Sum-rule bounds on the frontier π polarizability of phenanthridine

Phenanthridine, C₁₃H₉N, has the SMILES c1ccc2c(c1)cnc1ccccc12, whose order numbers its heavy atoms. It is held planar, with these (y, z) in Å: C1 (0.08, −3.51), C2 (1.34, −2.86), C3 (1.43, −1.48), C4 (0.26, −0.68), C5 (−1.00, −1.34), C6 (−1.07, −2.75), C7 (−2.19, −0.53), N8 (−2.21, 0.77), C9 (−1.00, 1.44), C10 (−1.04, 2.85), C11 (0.12, 3.59), C12 (1.37, 2.94), C13 (1.43, 1.56), C14 (0.26, 0.77). Hydrogens lie on the outer bisectors, with C–H = 1.09 Å. Ĥ is the Coulomb Hamiltonian of 8 of its 14 valence π electrons (86 electrons in all are frozen) in 8 orbitals: π₄² π₅² π₆² π₇² of Hartree–Fock (RHF) in 6-31G, and the lowest 4 of the 7 virtual π combinations closest to the STO-3G space. Its rounded integrals define a finite-basis problem, not the continuum one. Energies are in Eh, with totals counted from E(RHF) = −551.795 Eh. The Fock levels are π₄ −0.390, π₅ −0.362, π₆ −0.305, π₇ −0.300, π₈ 0.144 (20% on C7), π₉ 0.166, π₁₀ 0.235 and π₁₁ 0.276 (17% on C14). Percentages are uncertified weights of orbitals on atoms and, below, of vectors in excitations i → a of the RHF determinant (only the largest are listed).

ψ is the lowest of 1764 ¹A′ states (in Cs). An excited state n, at ω above it, has strength s = |⟨n|Z|ψ⟩|², where Z sums the electrons' coordinates. Bound α_zz = 2Σs/ω, and likewise α_yy, in atomic units, from the sums m_k = Σsωᵏ, which are expectation values in ψ, and a sharp floor under ω. Bounds are rounded outwards. Widths are taken from the printed bounds; other table entries, intermediate steps and diagnostics use unrounded values.

Z takes ψ into 1763 excited ¹A′ states, as 28% π₇ → π₈, 26% π₆ → π₉ and 13% π₇ → π₉. The lowest (29% π₆ → π₈) has ω ≥ Δ = 0.269. Both ψ and Δ come from an untimed diagonalization, and are then verified. The sums are m₀ = 15.3087, m₁ = 5.54769, m₂ = 2.06594 and m₃ = 0.804920. Putting every ω at Δ gives Unsöld's α_zz ≤ 2m₀/Δ = 30.617/0.269 ≈ 114. The mean is a₁ = m₁/m₀ = 0.36239, so by convexity α_zz ≥ 30.617/0.36239 ≈ 84.4. With the variance b₁² = m₂/m₀ − a₁² ≈ 0.00363, the worst case is a 2×2 matrix with elements a₁, b₁ and a* that has one level at Δ. That needs a* = 0.269 + 0.00363/(0.36239 − 0.269) ≈ 0.308, so α_zz ≤ 30.617/(0.36239 − 0.00363/0.3078) ≈ 87.4. From m₃ the true element is a₂ ≈ 0.6507, and 30.617/(0.36239 − 0.00363/0.6507) ≈ 85.80 is a lower bound again. In general the sums through m_2k fix k Lanczos steps, and α_zz = 2m₀/(a₁ − b₁²/(a₂ − b₂²/…)). As the derivatives of 1/ω alternate in sign, this is too low when cut off after a_k (Gauss), and too high when closed by the a* that puts a pole at Δ (Radau):
k | a_k | b_k | a* | α_zz ≥ | ≤ | width/middle
1 | 0.3624 | 0.06022 | 0.3078 | 84.4 | 87.4 | 3.5%
2 | 0.6507 | 0.2781 | 0.4946 | 85.80 | 86.24 | 0.51%
3 | 0.9111 | 0.3602 | 0.5806 | 86.009 | 86.089 | 0.093%
4 | 1.225 | 0.5431 | 0.7268 | 86.040 | 86.060 | 0.023%

The 4 steps take 12 ms. At k = 2, Gauss puts the rounded strengths 14.72 at 0.350 and 0.59 at 0.663, and Radau 2.17 at 0.269, 13.00 at 0.373 and 0.14 at 0.866. The uncertified spectrum's main lines are 5.21 at 0.338 (35% π₇ → π₉), 3.08 at 0.346 (38% π₆ → π₉) and 1.88 at 0.356 (51% π₅ → π₈). Radau's pole at Δ gives 19% of its bound, but the real level only 0.46% of α_zz. The upper side has 43% of the unrounded slack. The oscillator strengths sum to 2m₁ = 11.1, against 8 active electrons, and Kirkwood's continuum formula 4m₀²/8 = 117.2 is no lower bound here: it exceeds the upper one.

Y takes ψ into 1763 excited ¹A′ states, as 17% π₇ → π₉, 16% π₄ → π₁₀ and 14% π₅ → π₁₁. The lowest (29% π₆ → π₈) has ω ≥ Δ = 0.269. Here m₀ = 10.31, so α_yy ≤ 20.61/0.269 ≈ 76.7, and then:
k | a_k | b_k | a* | α_yy ≥ | ≤ | width/middle
1 | 0.4261 | 0.07387 | 0.3037 | 48.3 | 50.6 | 4.7%
2 | 0.5235 | 0.2204 | 0.4899 | 49.59 | 49.89 | 0.60%
3 | 0.9666 | 0.3398 | 0.5112 | 49.724 | 49.771 | 0.094%

By each table's last row, the difference α_zz − α_yy lies in [36.269, 36.336], and its sign is settled at k = 1. At a frequency ν < 0.269, 2/ω becomes 1/(ω − ν) + 1/(ω + ν). At k = 4, the ν² coefficient of α_zz lies in [704.7, 708.1], and α_zz(ν) in:
ν | k = 1 | k = 2 | k = 4
0.081 | [88.9, 93.0] | [90.58, 91.31] | [90.936, 90.985]
0.16 | [104, 116] | [108.0, 110.9] | [109.10, 109.44]
0.24 | [150, 248] | [160, 199] | [166.2, 176.2]